From density inequalities to an energy bound: W⁵³⁺

W⁵³⁺ (scandium-like tungsten) has 21 electrons and a fixed nucleus, with H = Σᵢ(−½∇ᵢ² − 74/rᵢ) + W (continuum, nonrelativistic, atomic units), where W sums 1/rᵢⱼ over 210 pairs. A state with density ρ has kinetic energy T ≥ K∫ρ^(5/3) with K = 2.235 (Lieb–Thirring, with Frank, Hundertmark, Jex and Nam's constant), and ⟨W⟩ ≥ D(ρ) − C∫ρ^(4/3) with C = 1.68 (Lieb–Oxford), where D is the Hartree energy. Use them to bound W⁵³⁺'s lowest energy E.

Bounds are rounded outwards (lower ones down, upper ones up). Gaps and percentages come from the printed numbers.

The Hartree–Fock determinant [Ar] 3d³ ⁴F gives E ≤ −12678. It has T = 12678 against K∫ρ^(5/3) = 9203, and a repulsion 179 below its Hartree energy against the allowance C∫ρ^(4/3) = 382 (ρ spherically averaged). So Lieb–Thirring gives away 3475, or 27% of T, and Lieb–Oxford 203.

Without W, Lieb–Thirring gives E ≥ −1.471 × 74² × 21^(1/3) ≥ −22224, where the exact shells give −74²(2/2 + 8/8 + 11/18) ≥ −14299. To keep W, use D(ρ) ≥ ∫Vρ − D(σ), which drops D(ρ − σ) ≥ 0. Here σ is a sum of Gaussians of charges q and radii a, with the potential V = Σq erf(r/a)/r. Then E ≥ 21μ − D(σ) + ∫min[Kρ^(5/3) − Cρ^(4/3) − (74/r − V + μ)ρ], minimized over ρ at each point. With (q, a) = (0.21, 0.0026), (1.3, 0.012), (5, 0.038), (14.5, 0.1) and μ = −220, E ≥ −20241. That is still 5942 below the bare shells.

Instead, apply Lieb–Thirring only to a share ε of T, just to tame the concave term, and keep the rest exact. As f(ρ) = εKρ^(5/3) − Cρ^(4/3) ≥ −C²ρ/(4εK), that costs about εT + 21C²/(4εK) = 12678ε + 6.63/ε, which suggests ε ≈ 0.023. The full bound is best at ε = 0.022, which leaves 21 electrons in h = −0.489∇² − 74/r + V − C²/(0.088K), a shift of about 14.4. Then (q, a) = (1.3, 0.012), (6.6, 0.05), (13.3, 0.16) gives D(σ) ≤ 1745.6 (the unrounded sum of self-energies near 56.2, 348, 441 and cross terms near 188, 122, 591) and, per electron, the lower bounds 1s² −2509.5, 2s² −524.1, 2p⁶ −507.9, 3s² −210.2, 3p⁶ −203.8, 3d³ −193.3, so E ≥ −11337.7 − 1745.6 ≥ −13084.

A better line under f is a tangent to its convex envelope g, taken at the local value of σ: f(ρ) ≥ g(σ) + g′(σ)(ρ − σ). For ε = 0.03, g = f above ρ = (C/(2εK))³ = 1966, where the determinant has about 6.6 electrons. Now h = −0.485∇² − 74/r + V + g′(σ), with (q, a) = (0.17, 0.0061), (1.2, 0.014), (6.6, 0.051), (13.2, 0.16). The tables give its terms at a few radii (adding V's parts as rounded), and then its filled levels beside the unscreened ones.

r | σ | V | g′(σ)
0.01 | 65500 | 17 + 83 + 144 + 93 = 337 | 91.3
0.02 | 18400 | 8 + 57 + 139 + 93 = 297 | 18.7
0.05 | 3940 | 3 + 24 + 110 + 90 = 227 | −7.50
0.1 | 583 | 2 + 12 + 66 + 82 = 162 | −10.5
0.2 | 121 | 0.8 + 6.0 + 33.0 + 60.9 = 100.7 | −10.5
0.5 | 0.0332 | 0.3 + 2.4 + 13.2 + 26.4 = 42.3 | −10.5

subshell | electrons | −74²/(1.94n²) | determinant's orbital energy | level ≥
1s | 2 | −2823 | −2491 | −2470.7
2s | 2 | −706 | −518 | −520.0
2p | 6 | −706 | −502 | −506.2
3s | 2 | −314 | −201 | −207.1
3p | 6 | −314 | −194 | −201.2
3d | 3 | −314 | −184 | −191.3

With D(σ) ≤ 1739.3 (the unrounded sum of self-energies near 1.89, 41.0, 341, 434 and cross terms near 15.1, 24.6, 15.8, 169, 111, 585) and ∫[σg′(σ) − g(σ)] ≤ 80.6, E ≥ −11213.9 − 1739.3 − 80.6 ≥ −13034. Other shares, with σ refitted, give:

ε | constant shift: E ≥ | tangent: E ≥ | gain
0.007 | −13536 | −13536 | none
0.01 | −13290 | −13289 | 1
0.06 | −13409 | −13105 | 304
0.1 | −13956 | −13251 | 705

Evaluating each step in the determinant splits the gap (uncertified):

step | constant, ε = 0.022 | tangent, ε = 0.03
Lieb–Oxford | 203.0 | 203.0
Lieb–Thirring on εT | 76.5 | 104.3
replacing f by a line | 122.2 | 45.0
D(ρ − σ) | 0.4 | 0.2
the rest (orbital relaxation, mesh and rounding) | 3.9 | 3.5

The pointwise, constant and tangent bounds miss the determinant by 60%, 3.2% and 2.8% of its energy. In the last, Lieb–Oxford causes 57% of the gap. The bound −13034 closes 78% of the bare shells' gap. Onsager's smearing, which needs no share of T, gives the best bound, E ≥ −12840. The pointwise, constant and tangent bounds took 1, 1 and 5 seconds, but the constant one started from the σ of Onsager's bound, which took 3.